Weighted clusters for the spin-1/2 J–Q model on the body-centred cubic lattice, Q = 0.5

Spins 1/2 sit on the infinite body-centred cubic lattice. Its 3D cell has one site (A), and A(1,0,0) is A shifted by (1,0,0) cells. Each cell's four bonds are equivalent, with J = 1: A–A(1,0,0), A–A(0,1,0), A–A(0,0,1), A–A(1,1,1).
H = Σ J Sᵢ·Sⱼ − Q Σ R counts each bond once, with Q = 0.5 and ħ = 1. Each cell has a term R on the rings A–A(0,0,1)–A(0,1,1)–A(0,1,0), A–A(0,0,1)–A(1,0,1)–A(1,0,0), A–A(0,0,1)–A(1,1,2)–A(1,1,1), A–A(0,1,0)–A(1,1,0)–A(1,0,0), A–A(0,1,0)–A(1,2,1)–A(1,1,1) and A–A(1,0,0)–A(2,1,1)–A(1,1,1). On a ring 1–2–3–4, R = Π₁₂Π₃₄ + Π₁₄Π₂₃, with the singlet projector Πᵢⱼ = 1/4 − Sᵢ·Sⱼ. Bound the ground-state energy per site, e.

Bounds are rounded outwards (lower ones down, upper ones up). Gaps and percentages come from the printed numbers.

Let c be the mean of ⟨S·S⟩ over the bonds and r that of ⟨R⟩ over the rings. Then e = 4c − 3r. One bond has S·S = −3/4, 1/4 at total spin 0, 1, with levels −0.75, 0.25. R lies between 0 and 3/2. Term by term, e ≥ −10 × 0.75 = −7.5000.

Any state bounds e from above. These repeat a unit along the given cell vectors, perhaps with commuting or disjoint gates on top, so that interval arithmetic can evaluate them on the infinite lattice.
optimized unit | repeated by | e ≤
two unentangled spins | (1,1,0) (1,0,1) (0,1,1) | −2.5 + 10⁻⁶
one 16-site cluster | (2,2,0) (2,0,2) (0,2,2) | −2.6882
one 16-site cluster joined by four 4-site gates | (2,2,0) (2,0,2) (0,2,2) | −2.7776

For Anderson's cluster bound, spread one cell's total couplings, 4 for c and −3 for r, over the matching terms in a cluster, to make an operator W. Averaged over its symmetry copies, ⟨W⟩ = e in the ground state, so e ≥ λ for its lowest eigenvalue λ. The weights can be tuned, and other terms added with weights that cancel over equivalent places, since neither changes that average. These are six of 39 clusters tried with tuned weights, each the best trade-off of bound and simplicity in its size range, except V, picked as a weaker contrast:
I, a square with two of its 22 neighbours: A, A(1,0,0), A(1,1,0), A(0,1,0), A(0,0,−1), A(1,1,1)
II, a square with four of its 22 neighbours: A, A(1,0,0), A(1,1,0), A(0,1,0), A(0,0,−1), A(1,1,1), A(−1,0,0), A(1,2,0)
III, A with seven of its eight neighbours and three further sites: A, A(−1,0,0), A(0,−1,0), A(0,0,−1), A(1,1,1), A(0,1,0), A(0,0,1), A(−1,−1,−1), A(−1,−1,0), A(−1,0,−1), A(0,1,1)
IV, A with its eight neighbours and three further sites: A, A(−1,0,0), A(1,0,0), A(0,−1,0), A(0,0,−1), A(1,1,1), A(0,1,0), A(0,0,1), A(−1,−1,−1), A(−1,−1,0), A(−1,0,−1), A(0,1,1)
V, a bond with eight of its 14 neighbours and two further sites: A, A(1,0,0), A(−1,0,0), A(2,0,0), A(−2,0,0), A(3,0,0), A(0,−1,0), A(0,0,−1), A(1,1,0), A(1,0,1), A(0,−1,−1), A(1,1,1)
VI, A with its eight neighbours and six further sites: A, A(1,0,0), A(−1,0,0), A(0,1,0), A(0,−1,0), A(0,0,1), A(0,0,−1), A(1,1,1), A(−1,−1,−1), A(1,1,0), A(−1,−1,0), A(1,0,1), A(−1,0,−1), A(0,1,1), A(0,−1,−1)

The table has certified lower bounds on e, with the number of free weights in brackets. The gap is from a row's best bound to the best trial state's energy, relative to 2.4026, that state's depth below the infinite-temperature energy −0.375.
cluster | sites | bonds | equal weights | tuned weights | added pair terms | added four-site terms | gap | seconds
I | 6 | 8 | −4.3267 | none free | −4.1956 (1) | none free | 59% | <0.1
II | 8 | 10 | −4.1464 | −3.9376 (4) | −3.8747 (9) | −3.7327 (26) | 40% | 0.3
III | 11 | 19 | −3.8246 | −3.3808 (7) | −3.3589 (13) | −3.3266 (121) | 23% | 34
IV | 12 | 20 | −3.7900 | −3.2725 (8) | −3.2449 (18) | not run | 19% | 1
V | 12 | 17 | −4.7823 | −3.8003 (4) | −3.7333 (8) | −3.6934 (26) | 38% | 2
VI | 15 | 32 | −3.7141 | −3.2247 (2) | −3.2117 (4) | not run | 18% | 5
On VI, tuned weights close 52% of the gap from −3.7141 and added pair terms 1.4%. The 11 sites of III beat the 12 of V by 0.3668.

Number the sites of VI from 1 to 15. Each row's terms share its weight evenly.
for | terms | equal weight | mean in a ground state of that W | tuned weight
c | 1–2, 1–3, 1–4, 1–5, 1–6, 1–7, 1–8, 1–9 | 1 | −0.279 | 7.5
c | 2–10, 2–12, 2–15, 3–11, 3–13, 3–14, 4–10, 4–13, 4–14, 5–11, 5–12, 5–15, 6–11, 6–12, 6–14, 7–10, 7–13, 7–15, 8–10, 8–12, 8–14, 9–11, 9–13, 9–15 | 3 | −0.351 | −3.5
r | 1–4–10–2, 1–6–12–2, 1–6–14–4, 3–1–8–14, 5–1–8–12, 7–1–8–10, 9–11–6–1, 9–13–4–1, 9–15–2–1, 11–3–1–5, 13–3–1–7, 15–5–1–7 | −1.5 | 0.722 | −2.9
r | 2–12–8–10, 4–14–8–10, 6–14–8–12, 9–11–3–13, 9–11–5–15, 9–13–7–15, 11–3–14–6, 11–5–12–6, 13–3–14–4, 13–7–10–4, 15–5–12–2, 15–7–10–2 | −1.5 | 0.866 | −0.1
Equal weights let r be 0.722 on 1–4–10–2 but 0.866 on the equivalent 2–12–8–10. Tuning gives these two terms the weights −0.24 and −0.0083, and both means become 0.664 in a mixture of the tuned W's lowest states. For total Sᶻ = 1/2, 3/2, 5/2, 7/2, 9/2, W's lowest levels are −3.2254, −3.2191, −3.2114, −3.2103, −3.2009, and no other sector goes below the least of them. With these rounded weights, interval Cholesky factorization proves W ≥ −3.2255, so e ≥ −3.2255. The table's −3.2247 comes from a separate certificate, with the weights tuned to seven decimals.

That optimum still tells apart operators that the lattice makes equivalent. Added terms equalize the set below, the best of up to four tried, using one of the two further free weights.
added terms | mean beforehand | weight
S·S on 1–10, 1–11, 1–12, 1–13, 1–14, 1–15 | 0.233 | −2.76
S·S on 2–5, 2–7, 2–8, 3–4, 3–6, 3–9, 4–7, 4–8, 5–6, 5–9, 6–8, 7–9 | 0.246 | 2.76
The four earlier weights are now 8.65, −4.65, −2.54, −0.46. With this rounding, W ≥ −3.2122, so e ≥ −3.2122, a gain of 0.0133. The table's −3.2117 comes from a separate certificate, with all four free weights tuned to seven decimals.

The best lower bound is the table's entry for VI with added pair terms, whose certificate isn't printed. So −3.2117 ≤ e ≤ −2.7776, which is 0.2776 to 0.7117 below the unentangled state's −2.5. Diagonalizing 16 sites with periods (2,2,0) (2,0,2) (0,2,2) gives an uncertified −3.1961.
uncertified mean | optimum of cluster VI | best trial state | difference × coefficient in e
c | −0.3090 | −0.2746 | 0.1376
r | 0.6586 | 0.5597 | 0.2967
The last column adds up to 0.4343, which differs from cluster VI's gap of 0.4341 owing to rounding.

Retuning cluster IV, without added terms, at other values of Q gives these bounds, beside its uncertified means:
Q | e ≥ | c | r
−0.1 | −0.8747 | −0.31 | 0.60
0.1 | −1.6428 | −0.31 | 0.66
0.3 | −2.4512 | −0.31 | 0.68
0.7 | −4.0994 | −0.30 | 0.69
0.9 | −4.9294 | −0.30 | 0.69
1.3 | −6.5943 | −0.29 | 0.69
Used as a trial state at another Q, the original ground state has energy e + (−6r)(Q − 0.5), which can't be below that row's bound. Since e ≤ −2.7776, Q = 1.3 gives r ≤ (−6.5943 + 2.7776)/(−4.8) ≤ 0.796 and Q = −0.1 gives r ≥ (−0.8747 + 2.7776)/3.6 ≥ 0.528.